Searching for the best lower bound from a fixed number of operators: 8 electrons in 6 orbitals of the anion C=C([NH-])O with its C1–C2 bond stretched to 2.05 Å

The anion C₂H₄NO⁻ (SMILES C=C([NH-])O, with its heavy atoms numbered from the left), with its C1–C2 bond stretched from 1.36 to 2.05 Å. Bond lengths in Å: C2–N 1.32; C2–O 1.41. We keep 8 electrons in 6 delocalized RHF/6-31G orbitals, named by their main parts, and freeze the other 24. Filled in the mean field: 1 = σ(C2–O), 2 = p(O) + π(C2–N), 3 = σ(C1–C2), 4 = p(O) − π(C2–N). Empty: 5 = π*(C2–N), 6 = σ*(C2–O).

Let a_p and b_p remove an up and a down electron from orbital p, and E_pq = a_p†a_q + b_p†b_q. Then H = Σ h_pq E_pq + ½ Σ (pq|rs) (E_pq E_rs − δ_qr E_ps) is defined by these rounded integrals, with h_pq = h_qp and (pq|rs) = (qp|rs) = (rs|pq). Any others are set to zero. That can drop small repulsion integrals. With that and the rounding, this H is only a model of the active space. Energies are in millihartree.
h11 = −4133, h22 = −3268, h33 = −2797, h44 = −2566, h55 = −2599, h66 = −2997, h13 = 182, h16 = 94, h24 = −240, h25 = −66, h36 = −134, h45 = 334
(11|11) = 775, (11|22) = 572, (11|33) = 400, (11|44) = 358, (11|55) = 431, (11|66) = 670, (22|22) = 588, (22|33) = 309, (22|44) = 356, (22|55) = 358, (22|66) = 512, (33|33) = 542, (33|44) = 295, (33|55) = 416, (33|66) = 430, (44|44) = 467, (44|55) = 421, (44|66) = 375, (55|55) = 506, (55|66) = 468, (66|66) = 654
(12|12) = 53, (13|13) = 44, (14|14) = 9, (15|15) = 23, (16|16) = 160, (23|23) = 8, (24|24) = 106, (25|25) = 51, (26|26) = 22, (34|34) = 8, (35|35) = 31, (36|36) = 44, (45|45) = 108, (46|46) = 10, (56|56) = 27
(11|13) = −74, (11|16) = −57, (11|24) = 100, (11|25) = 3, (11|36) = 68, (11|45) = −94, (22|13) = −65, (22|16) = −99, (22|24) = 134, (22|25) = −48, (22|36) = 56, (22|45) = −69, (33|13) = 47, (33|16) = 56, (33|24) = −19, (33|25) = 59, (33|36) = −33, (33|45) = −69, (44|13) = −16, (44|16) = 8, (44|24) = −47, (44|25) = −21, (44|36) = −8, (44|45) = 71, (55|13) = 14, (55|16) = 74, (55|24) = −53, (55|25) = 48, (55|36) = −20, (55|45) = −17, (66|13) = −45, (66|24) = 55, (66|25) = 22, (66|36) = 25, (66|45) = −87
(12|14) = 12, (12|15) = 12, (12|23) = −8, (12|26) = −15, (12|34) = −11, (12|35) = 15, (12|46) = −18, (12|56) = 24, (13|16) = 53, (13|24) = −34, (13|25) = 25, (13|36) = −16, (14|15) = −8, (14|23) = −7, (14|26) = −13, (14|35) = −4, (14|46) = −3, (14|56) = −2, (15|23) = 8, (15|26) = 14, (15|34) = −7, (15|35) = 18, (15|46) = −6, (15|56) = 20, (16|24) = −81, (16|25) = 62, (16|36) = −42, (23|26) = 8, (23|34) = −4, (23|35) = 11, (23|46) = 3, (24|25) = −37, (24|36) = 39, (24|45) = −53, (25|36) = −19, (25|45) = −35, (26|34) = 2, (26|35) = 2, (26|46) = 4, (26|56) = 5, (34|35) = −14, (34|46) = 3, (34|56) = −5, (35|46) = −3, (35|56) = 10, (36|45) = −8, (46|56) = −12

E₀ is the lowest energy of this finite-basis H for 8 electrons with total spin 0. ⟨H⟩ is linear in the moments γ_pq = ⟨E_pq⟩ and Γ(pq|rs) = ⟨E_pq E_rs⟩ − δ_qr γ_ps, the spin-free one- and two-electron reduced density matrices (RDMs). As H is real, we can take the state to be real, with γ_pq = γ_qp and Γ(pq|rs) = Γ(rs|pq) = Γ(qp|sr). Minimizing ⟨H⟩ over all values of the moments that meet a chosen set of necessary conditions is a semidefinite program, and gives a lower bound (the variational 2-RDM method, or bootstrap).

Our operators are the excitations E_pq, the triplet excitations M_pq = √6 b_p†a_q, the singlet pairs S_pq = b_q a_p + b_p a_q, the triplet pairs T_pq = √6 a_q a_p, the hole pairs S† and T†, and c_p = √2 a_p and c†. The square roots only clear fractions. Averaging a state over all directions of its spin leaves γ and Γ unchanged, so we always do so, for trial states too. Then γ and Γ determine the averages of our operators' products. Normal ordering gives
⟨E_pq†E_rs⟩ = δ_pr γ_qs + Γ(qp|rs)
⟨M_pq†M_rs⟩ = 3δ_pr γ_qs − Γ(qp|rs) − 2Γ(qs|rp)
⟨S_pq†S_rs⟩ = Γ(pr|qs) + Γ(ps|qr)
For holes, add 2δ_pq w_rs + 2δ_rs w_pq − δ_ps w_rq − δ_rq w_ps to each Γ(pq|rs), where w = δ − γ.

The N-representability conditions that we impose are:
- Sum rules, two for the number of electrons and one for the total spin: Σ γ_pp = 8, Σ_r Γ(pq|rr) = 7γ_pq and Σ_r Γ(pr|rq) = −2γ_pq.
- Box bounds: 0 ≤ γ_pp ≤ 2, 0 ≤ Γ(pp|qq) ≤ 4, and any other γ is within ±1 and Γ within ±2.
- ⟨A†A⟩ ≥ 0 for each single operator A above.
- The square O†O has ⟨O†O⟩ ≥ 0 for every real combination O of the operators in a chosen basis, so that their moment matrix ⟨A†B⟩ is positive semidefinite. It has a block for each type of operator, and the constant 1 counts as type E. Complete blocks give the P (S, T), Q (S†, T†) and G (E, M) conditions.

This H is small enough to diagonalize, so we do that first. To make a trial state, we take the main kets of the exact lowest state, and optimize and round their amplitudes. This trial state, which we don't normalize, gives an upper bound. In its kets, pq creates the singlet pair a_p†b_q† + a_q†b_p†, and pp creates a_p†b_p†.
ψ = 500|11 22 33 44⟩ − 70|11 22 33 55⟩ − 35|22 33 44 66⟩ − 21|11 24 33 55⟩ − 18|11 33 44 55⟩ + 17|11 25 33 44⟩ − 13|11 22 44 55⟩ − 13|11 22 44 66⟩ − 12|13 22 44 66⟩ − 12|16 25 33 44⟩ − 10|11 22 33 45⟩ + 7|11 25 36 44⟩ − 6|11 33 44 66⟩ + 6|13 22 44 55⟩ + 5|12 33 44 56⟩ − 5|22 33 44 55⟩ + 5|22 33 55 66⟩ + 4|11 22 36 45⟩ + 3|15 22 33 46⟩ + 2|16 22 33 55⟩ − 2|16 24 33 55⟩ + 2|22 33 45 66⟩ + 2|24 33 55 66⟩ + 2|25 33 44 66⟩ + 2|33 44 55 66⟩ + |11 24 36 55⟩ + |13 22 55 66⟩ + |13 25 44 66⟩
Its energy is U ≈ −14496.256, and its correlation energy, counted from its first ket, is 44. The orbitals hold 1.98, 1.99, 1.99, 1.96, 0.06 and 0.02 electrons. By the gap we mean U minus the lower bound, and by a gain or loss a rise or fall of the lower bound. We also solve with complete blocks beforehand, and use that bound and E₀ to judge our progress and decide when to stop.

We start with the operators that come nearest to annihilating ψ, those whose ⟨A†A⟩ in ψ is under 0.7 times its average over all states with this number and spin:
Block E: all but the constant, E11, E22, E33, E44, E51, E52, E53, E54, E61, E62, E63 and E64
Block M: all but M51, M52, M53, M54, M61, M62, M63 and M64
Block S: S15, S16, S25, S26, S35, S36, S45, S46, S55, S56, S66
Block S†: all but S55†, S56† and S66†
Block T: all but T12, T13, T14, T23, T24 and T34
Block T†: all but T56†
Block c: c5, c6
Block c†: all but c5† and c6†
The bound is then −16210.

We may add 10 operators, and want the smallest gap. We first choose them greedily. At each step we look for single operators or small groups that would rule out the current minimizer, and shortlist them, mainly by cheap estimates that use ψ. We try each candidate by solving again, and keep the one that raises the bound most per operator. Those that we show or work through are picked afterwards: the winner, and a sample that favours large gains and violations. Choices are made before rounding, and ties or very near ties are broken arbitrarily. Gains, losses and computed bounds follow from the rounded gaps, so a very small gain or loss shows as zero. Moments, matrix entries, weights and other diagnostics are each rounded from unrounded values, so they can disagree in the last digits, or show as zero when small. Numbers are computed in floating point unless they are called proved. Proved bounds are rounded outwards, and the windows between them come from the printed numbers, as do percentages. By the minimizer we mean the optimal moments, taken near their analytic centre if they aren't unique.

The dual solution is a certificate: it writes ⟨H⟩ as the bound plus nonnegative terms, such as weighted squares. A term's slack is its value in ψ, so the slacks add up to the gap and show where the bound, or ψ, falls short. In a tight certificate, an operator's square can therefore have a large weight only if the operator nearly annihilates ψ. A certificate's split into squares isn't unique, so squares that we quote in different places can come from different splits.

Step 1. The gap is 1714. We try 30 candidates, and show 10.
Slack in each block or other part of the certificate, leaving out any that rounds to zero: box bounds 1675, single operators 12, E 7, M 5, S 2, S† 9, T 1, T† 2, c† 1.
Terms with most slack, taking at most one from each block: 160(2 + Γ(16|16)) has 298; 124(2 + Γ(16|25)) has 234.
(a) The minimizer has Γ(25|25) = −2 (−0.07 in ψ; coefficient 51 in ⟨H⟩, counting every term with this moment), Γ(22|22) = 2 and Γ(55|55) = 0. For O = S55 + 0.6 S22,
⟨O†O⟩ = 2Γ(55|55) + 0.72Γ(22|22) + 2.4Γ(25|25) = 0.00 + 1.44 − 4.80 = −3.36, against 1.4 in ψ.
Adding S22 would constrain Γ(25|25) and Γ(26|26), whose box-bound terms have slack 98 + 43 = 141. It gains 146.
(b) The minimizer has Γ(16|25) = −2 (−0.11 in ψ; coefficient 124 in ⟨H⟩), Γ(16|16) = −2 (−0.14 in ψ; coefficient 160 in ⟨H⟩), γ11 = 2, γ55 = 0, γ66 = 0, Γ(16|52) = 0, Γ(16|61) = 0 and Γ(25|52) = 0. For O = E16 + E25 + E61,
⟨O†O⟩ = [γ66 + Γ(16|61)] + [γ55 + Γ(25|52)] + [γ11 + Γ(16|61)] + 2Γ(16|52) + 2Γ(16|16) + 2Γ(16|25) = 0.00 + 0.00 + 2.00 + 0.00 − 4.00 − 4.00 = −6.00, against 1.5 in ψ.
Adding E61 would constrain Γ(16|16), Γ(16|25) and Γ(16|36), whose box-bound terms have slack 298 + 234 + 164 = 696. It gains 685.
(c) The minimizer has Γ(26|26) = −2 (−0.02 in ψ; coefficient 22 in ⟨H⟩) and Γ(16|25) = −2 (−0.11 in ψ; coefficient 124 in ⟨H⟩). For A = M15, B = M26 and C = M62,
⟨A†A⟩ = 3γ55 − 2Γ(11|55) − Γ(15|51) = 0
⟨A†B⟩ = −2Γ(12|65) − Γ(15|62) = 0, ⟨B†B⟩ = 3γ66 − 2Γ(22|66) − Γ(26|62) = 0
⟨A†C⟩ = −Γ(15|26) − 2Γ(16|25) = 6, ⟨B†C⟩ = −3Γ(26|26) = 6, ⟨C†C⟩ = 3γ22 − 2Γ(22|66) − Γ(26|62) = 6
So O = A + B − C has ⟨O†O⟩ = −18, against 5.4 in ψ.
Adding M62 would constrain Γ(16|25), Γ(25|36), Γ(15|26), Γ(26|26) and 2 more, whose box-bound terms have slack 234 + 74 + 57 + 43 + 24 = 432. It gains 321.
Gains from other candidates: E52 → 540; E53 → 156; M54 → 369; M61 → 568; M63 → 277; S12 → 117; S66† → 642.
We keep E61, which moves an electron from σ(C2–O) to σ*(C2–O). The new certificate has E61 in the square of E16 + 0.78 E25 − 0.53 E36 + 0.34 E61 + …, with weight 233, and its cross terms with E61 supply all of the coefficient 160 of Γ(16|16) in ⟨H⟩.

Step 2. The gap is 1029. We try 29 candidates, and show 12.
Terms with most slack: 108(2 + Γ(45|45)) has 187; 70(2 − Γ(25|45)) has 134.
(a) The minimizer has Γ(46|46) = −2 (0.00 in ψ; coefficient 10 in ⟨H⟩), Γ(44|44) = 2.00 and Γ(66|66) = 0.00. For O = S66 + 0.6 S44,
⟨O†O⟩ = 2Γ(66|66) + 0.72Γ(44|44) + 2.4Γ(46|46) = 0.00 + 1.44 − 4.80 = −3.36, against 1.4 in ψ.
Adding S44 would constrain Γ(45|45) and Γ(46|46), whose box-bound terms have slack 187 + 20 = 207. It gains 206.
(b) The minimizer has Γ(36|45) = 2 (0.03 in ψ; coefficient −16 in ⟨H⟩), Γ(45|45) = −2 (−0.27 in ψ; coefficient 108 in ⟨H⟩), γ44 = 2.00, γ55 = 0.06, γ66 = 0.03, Γ(36|54) = 0.00, Γ(36|63) = 0.00 and Γ(45|54) = −0.05. For O = E36 − E45 − E54,
⟨O†O⟩ = [γ66 + Γ(36|63)] + [γ55 + Γ(45|54)] + [γ44 + Γ(45|54)] − 2Γ(36|54) − 2Γ(36|45) + 2Γ(45|45) = 0.03 + 0.01 + 1.95 + 0.00 − 4.00 − 4.00 = −6.01, against 1.4 in ψ.
Adding E54 would constrain Γ(45|45), Γ(25|45) and Γ(36|45), whose box-bound terms have slack 187 + 134 + 32 = 353. It gains 351.
(c) The minimizer has Γ(15|35) = −2 (−0.02 in ψ; coefficient 36 in ⟨H⟩) and Γ(25|25) = −2 (−0.07 in ψ; coefficient 51 in ⟨H⟩). For A = S13†, B = S22† and C = S55†,
⟨A†A⟩ = 2 − γ11 − γ33 + Γ(11|33) + Γ(13|31) = 0.00
⟨A†B⟩ = 2Γ(12|32) = 0.00, ⟨B†B⟩ = 4 − 4γ22 + 2Γ(22|22) = 0.00
⟨A†C⟩ = 2Γ(15|35) = −4, ⟨B†C⟩ = 2Γ(25|25) = −4, ⟨C†C⟩ = 4 − 4γ55 + 2Γ(55|55) = 3.78
So O = A + B + C has ⟨O†O⟩ = −12, against 3.5 in ψ.
Adding S55† would constrain Γ(45|45), Γ(25|45), Γ(25|25), Γ(15|35) and 2 more, whose box-bound terms have slack 187 + 134 + 98 + 71 + 106 = 596. It gains 612.
Gains from other candidates: E52 → 320; E62 → 126; M51 → 207; M52 → 295; M53 → 207; M54 → 373; M64 → 96; S13 → 73; S33 and S44 → 347.
We keep S55†, which puts a singlet pair into π*(C2–N). To see why S44† and S55† go together, note that S44†|11 22 33 55⟩ = S55†|11 22 33 44⟩. These kets have amplitudes −70 and 500 in ψ, so they cancel in S44† + 0.14 S55†. Its square averages to 0.00020 in ψ, against 0.076 for S44† alone. The new certificate has S55† in the square of S44† − 0.65 S24† + 0.47 S22† + 0.26 S55† + …, with weight 103, and its cross terms with S55† supply all of the coefficient 108 of Γ(45|45) in ⟨H⟩.

Step 3. The gap is 417. We try 28 candidates, and show 13.
Terms with most slack: 44(2 + Γ(36|36)) has 86; 38(2 − Γ(25|36)) has 74.
(a) The minimizer has Γ(15|46) = 2 (0.02 in ψ; coefficient −12 in ⟨H⟩), Γ(11|44) = 3.86, Γ(14|41) = −1.93, Γ(16|45) = 0.14, Γ(55|66) = 0.02 and Γ(56|65) = −0.01. For O = S56 − 0.6 S14,
⟨O†O⟩ = [Γ(55|66) + Γ(56|65)] + 0.36[Γ(11|44) + Γ(14|41)] − 1.2[Γ(15|46) + Γ(16|45)] = 0.01 + 0.69 − 2.57 = −1.87, against 0.69 in ψ.
Adding S14 would constrain Γ(15|46), whose box-bound term has slack 24. It gains 24.
(b) The minimizer has Γ(36|45) = 2 (0.03 in ψ; coefficient −16 in ⟨H⟩), Γ(36|36) = −2 (−0.05 in ψ; coefficient 44 in ⟨H⟩), γ33 = 1.99, γ55 = 0.12, γ66 = 0.03, Γ(36|54) = 0.01, Γ(36|63) = −0.01 and Γ(45|54) = −0.07. For O = E36 − E45 + E63,
⟨O†O⟩ = [γ66 + Γ(36|63)] + [γ55 + Γ(45|54)] + [γ33 + Γ(36|63)] − 2Γ(36|54) + 2Γ(36|36) − 2Γ(36|45) = 0.02 + 0.05 + 1.98 − 0.02 − 4.00 − 4.00 = −5.97, against 1.9 in ψ.
Adding E63 would constrain Γ(36|36), Γ(25|36) and Γ(36|45), whose box-bound terms have slack 86 + 74 + 32 = 192. It gains 193.
(c) The minimizer has Γ(46|46) = −2 (0.00 in ψ; coefficient 10 in ⟨H⟩) and Γ(36|45) = 2 (0.03 in ψ; coefficient −16 in ⟨H⟩). For A = M35, B = M46 and C = M64,
⟨A†A⟩ = 3γ55 − 2Γ(33|55) − Γ(35|53) = 0.01
⟨A†B⟩ = −2Γ(34|65) − Γ(35|64) = 0.00, ⟨B†B⟩ = 3γ66 − 2Γ(44|66) − Γ(46|64) = 0.01
⟨A†C⟩ = −Γ(35|46) − 2Γ(36|45) = −6, ⟨B†C⟩ = −3Γ(46|46) = 6, ⟨C†C⟩ = 3γ44 − 2Γ(44|66) − Γ(46|64) = 5.76
So O = A − B + C has ⟨O†O⟩ = −18, against 5.7 in ψ.
Adding M64 would constrain Γ(36|45), Γ(15|46), Γ(46|46), Γ(26|46) and Γ(35|46), whose box-bound terms have slack 32 + 24 + 20 + 16 + 12 = 104. It gains 99.
Gains from other candidates: E62 → 121; M53 → 70; M62 → 154; M63 → 108; S22, S24 and S33 → 141; S22, S24 and S44 → 78; S24 → 16; S33 → 82; S44 → 20; S66† → 174.
We keep E63, which moves an electron from σ(C1–C2) to σ*(C2–O). The new certificate has E63 in the square of E16 − 0.95 E36 + 0.82 E25 − 0.19 E63 + …, with weight 121, and its cross terms with E63 supply all of the coefficient 44 of Γ(36|36) in ⟨H⟩.

In tables, O combines the new operators, and perhaps some already in the basis, so that its square has a negative average at the minimizer.

Step 4. The gap is 224.2. We try 29 candidates, and show 8.
Slack by part: box bounds 180, E 31, M 3, S† 7, T† 3.
Terms with most slack: 28(2 + Γ(15|26)) has 57; 22(2 + Γ(26|26)) has 43.
The off-diagonal moments that lower the minimizer's energy most, relative to ψ, are Γ(15|26) = −2 (0.03 in ψ; coefficient 28 in ⟨H⟩), Γ(16|25) = −0.47 (−0.11 in ψ; coefficient 124 in ⟨H⟩), Γ(26|26) = −2 (−0.02 in ψ; coefficient 22 in ⟨H⟩) and Γ(15|46) = 2 (0.02 in ψ; coefficient −12 in ⟨H⟩).
add | O | ⟨O†O⟩ | in ψ | gain
E62 | E15 + E35 + E62 | −6.1 | 2.0 | 120.2
M62 | M46 − 0.6 M62 | −5.1 | 2.1 | 129.7
M64 | M46 − 0.6 M64 | −5.1 | 2.1 | 71.1
S12 | S56 + 0.7 S12 | −2.5 | 0.85 | 62.3
S22, S44 | S66 + 0.5 S22 + 0.5 S44 | −6.1 | 2.0 | 61.9
S34 | S56 − 0.7 S34 | −2.2 | 0.94 | 12.3
S56† | S12† + S56† − 0.9 S34† | −7.1 | 1.7 | 110.6
S66† | S22† + S24† + S66† | −12 | 3.9 | 85.9
We keep M62, which moves an electron from p(O) + π(C2–N) to σ*(C2–O) and flips its spin.

Step 5. The gap is 94.5. We try 25 candidates, and show 6.
Terms with most slack: 12(2 − Γ(15|46)) has 24; 10(2 + Γ(46|46)) has 20.
Off the diagonal, the energy is lowered most by Γ(16|16) = −0.34 (−0.14 in ψ; coefficient 160 in ⟨H⟩), Γ(15|46) = 2 (0.02 in ψ; coefficient −12 in ⟨H⟩) and Γ(46|46) = −2 (0.00 in ψ; coefficient 10 in ⟨H⟩).
add | O | ⟨O†O⟩ | in ψ | gain
E64 | E35 − E46 − E64 | −6.1 | 2.0 | 53.5
M54 | M16 + 0.5 M54 | −2.7 | 1.5 | 36.4
M61 | M45 + 0.5 M61 | −2.6 | 1.6 | 30.7
M64 | M46 − 0.6 M64 | −5.1 | 2.1 | 53.3
S14 | S56 − 0.7 S14 | −2.1 | 0.94 | 22.2
S56† | S14† − 0.7 S56† | −2.1 | 0.93 | 41.8
We keep E64, which moves an electron from p(O) − π(C2–N) to σ*(C2–O).

Steps 6 to 10, showing only what we keep:
step | gap | add | O | ⟨O†O⟩ | in ψ | gain
6 | 41.0 | S66† | S11† + 0.2 S66† | −0.12 | 0.068 | 11.8
7 | 29.18 | E52 | E16 − 0.9 E36 + 0.3 E52 | −0.093 | 0.11 | 10.26
8 | 18.92 | S56† | S12† + 0.3 S56† | −0.17 | 0.13 | 11.32
9 | 7.60 | E22 | E16 + 0.8 E25 − 0.1 E22 + 0.1 E52 + 0.1 E61 | −0.022 | 0.030 | 2.27
10 | 5.33 | T56† | T34† − 0.4 T12† + 0.04 T56† | −0.0075 | 0.0030 | 0.49

With 10 operators added, the bound is −14501.10 and the gap is 4.84.

Later choices can make earlier ones redundant, so we next try swaps. We take out each of the added operators in turn, try up to 20 likely others in its place, and list the best of them. For up to seven rounds we make the best swap, unless it gains very little. After the first round, a table may show only the best swap and a random sample of the others.

Swap 1. The gap is 4.84.
Terms with most slack: the square of M56 + 0.69 M21 + 0.58 M46 − 0.39 M23 + … with weight 34 has 1.0; the square of S11† + 0.59 S33† + 0.47 S22† + 0.38 S44† + … with weight 118 has 0.6; the square of E16 − 0.43 E36 + 0.39 E25 + 0.27 E31 + … with weight 357 has 0.5.
take out | gap without it | put in | gap then
E22 | 6.97 | E11 | 4.87
E52 | 15.30 | E33 | 13.95
E61 | 17.82 | E54 | 16.92
E63 | 8.32 | E54 | 7.75
E64 | 4.89 | 1 | 4.44
M62 | 4.86 | 1 | 4.43
S55† | 395 | M54 | 194.6
S56† | 16.21 | M61 | 11.40
S66† | 21.08 | M61 | 13.88
T56† | 5.33 | E54 | 4.94
We swap M62 for the constant.

Swap 2. The gap is 4.43.
Off the diagonal, the energy is lowered most by Γ(16|16) = −0.165 (−0.138 in ψ; coefficient 160 in ⟨H⟩), Γ(15|26) = −0.01 (0.03 in ψ; coefficient 28 in ⟨H⟩), γ25 = 0.068 (0.061 in ψ; coefficient −132 in ⟨H⟩) and Γ(11|24) = 0.025 (0.030 in ψ; coefficient 200 in ⟨H⟩).
take out | gap without it | put in | gap then
E22 | 4.92 | E54 | 4.56
E61 | 17.60 | E11 | 16.52
E64 | 4.45 | S11 | 4.11
S56† | 22.87 | M61 | 12.21
S66† | 62.7 | E62 | 19.88
T56† | 5.15 | M51 | 4.65
Without E64, the minimizer has Γ(46|56) = 0.008 (0.000 in ψ; coefficient −24 in ⟨H⟩), Γ(16|16) = −0.165 (−0.138 in ψ; coefficient 160 in ⟨H⟩), Γ(66|66) = 0.0101 (0.014 in ψ), Γ(11|11) = 1.98, Γ(14|15) = 0.00, Γ(44|55) = 0.04 and Γ(45|54) = −0.02. For O = S66 − 0.4 S45 + 0.1 S11,
⟨O†O⟩ = 2Γ(66|66) + 0.16[Γ(44|55) + Γ(45|54)] + 0.02Γ(11|11) − 1.6Γ(46|56) + 0.4Γ(16|16) − 0.16Γ(14|15) = 0.0202 + 0.0032 + 0.0396 − 0.0128 − 0.0660 + 0.0000 = −0.0158, against 0.014 in ψ.
We swap E64 for S11.

Swap 3. The gap is 4.11.
take out | gap without it | put in | gap then
1 | 4.60 | E54 | 4.18
E22 | 4.67 | E54 | 4.24
E52 | 14.08 | E54 | 12.82
E61 | 17.17 | E54 | 16.05
E63 | 7.86 | E54 | 7.29
S11 | 4.45 | E54 | 4.19
S55† | 351 | M54 | 154.2
S56† | 27.54 | E51 | 14.37
S66† | 92.1 | E62 | 34.2
T56† | 5.60 | E54 | 4.68
These swaps would gain very little, if anything, so we stop.

A greedy search favours the blocks that it has already opened. So for each block that lacks more than 6 operators at the start, we also try filling it first, and using the others only once it stops gaining. In both stages we undo any last steps that gain little per operator. These are the operators picked, with the gap after each:
Block E first: E61 → 1029; E54 → 678; E52 → 484; E51 → 292.9; E63 → 203.4; E53 → 123.9; E62 → 65.6; E64 → 45.9; E11 and E44 → 42.3.
Block M first: M61 → 1146; M54 → 796; M51 → 512; M53 → 393; M52 → 249.8; M63 → 160.5; M62 → 86.3; M64 → 66.1; E52 → 40.8; E61 → 23.17.
Block S first: S11 → 1370; S13 → 1134; S44 → 923; S24 → 768; S33 → 621; S22 → 480; S12 → 374; S34 → 350; E52 → 102.2; E64 → 64.0.
We also try a beam search, with a tighter shortlist. It extends each basis by only its most promising candidates, and keeps the best four such bases of each size, counting those with equal gaps as one. It picks these, with the gap after each: S66† → 1072; S55† → 454; E52 → 158.8; S56† → 65.7; T56† → 21.71; E61 → 10.01; E22 and E63 → 4.91; the constant → 4.45; S11 → 4.11.

We can also work downwards, by completing blocks and then repeatedly dropping the new operators that the certificate needs least, until few enough are left:
blocks completed | new operators | gap with them all | left after pruning | gap
all | 47 | 1.622 | 1, E11, E22, E52, E61, E63, S55†, S56†, S66†, T56† | 4.19
We also try completing block E, but even that doesn't beat the greedy choice, so we don't prune it.

The best choice that we kept is the constant, E22, E52, E61, E63, S11, S55†, S56†, S66† and T56†, with a gap of 4.11 against the greedy 4.84. It has 8 operators in common with the greedy choice.

Completing every block, which gives all of P, Q and G, would leave a gap of 1.622. Adding the T1 and T2 conditions as well, ⟨O†O + OO†⟩ ≥ 0 for every cubic O, would leave 0.323.

The sum-of-squares certificate for the conditions that we chose, rounded to rational numbers and verified in exact arithmetic, proves E₀ ≥ −14500.37. These are some of its main squares:
weight | operator | slack
400 | E16 − 0.33 E36 + 0.32 E25 + 0.39 + … | 0.30
282 | S12† − 0.16 S34† − 0.16 S26† − 0.08 S46† + … | 0.18
225 | S24† − 0.33 S44† − 0.24 S45† + 0.14 S22† + … | 0.03
183 | S11† − 0.23 S16† + 0.15 S22† + 0.15 S33† + … | 0.23
136 | S44† + 0.29 S22† − 0.18 S25† + 0.15 S55† + … | 0.11
48 | T26† + 0.5 T15† − 0.39 T35† + 0.27 T46† + … | 0.07
Since E16 puts an electron into the nearly full σ(C2–O), it nearly annihilates ψ, and its square averages to only 0.018 there.
Since S12† puts an electron into the nearly full p(O) + π(C2–N), it nearly annihilates ψ, and its square averages to only 0.0039 there.

With the trial state, we have proved −14500.37 ≤ E₀ ≤ −14496.25, a window of 4.12, or 9.4% of ψ's correlation energy. Our earlier diagonalization gave E₀ ≈ −14496.56, so the lower bound is off by 3.81 and the upper by 0.31.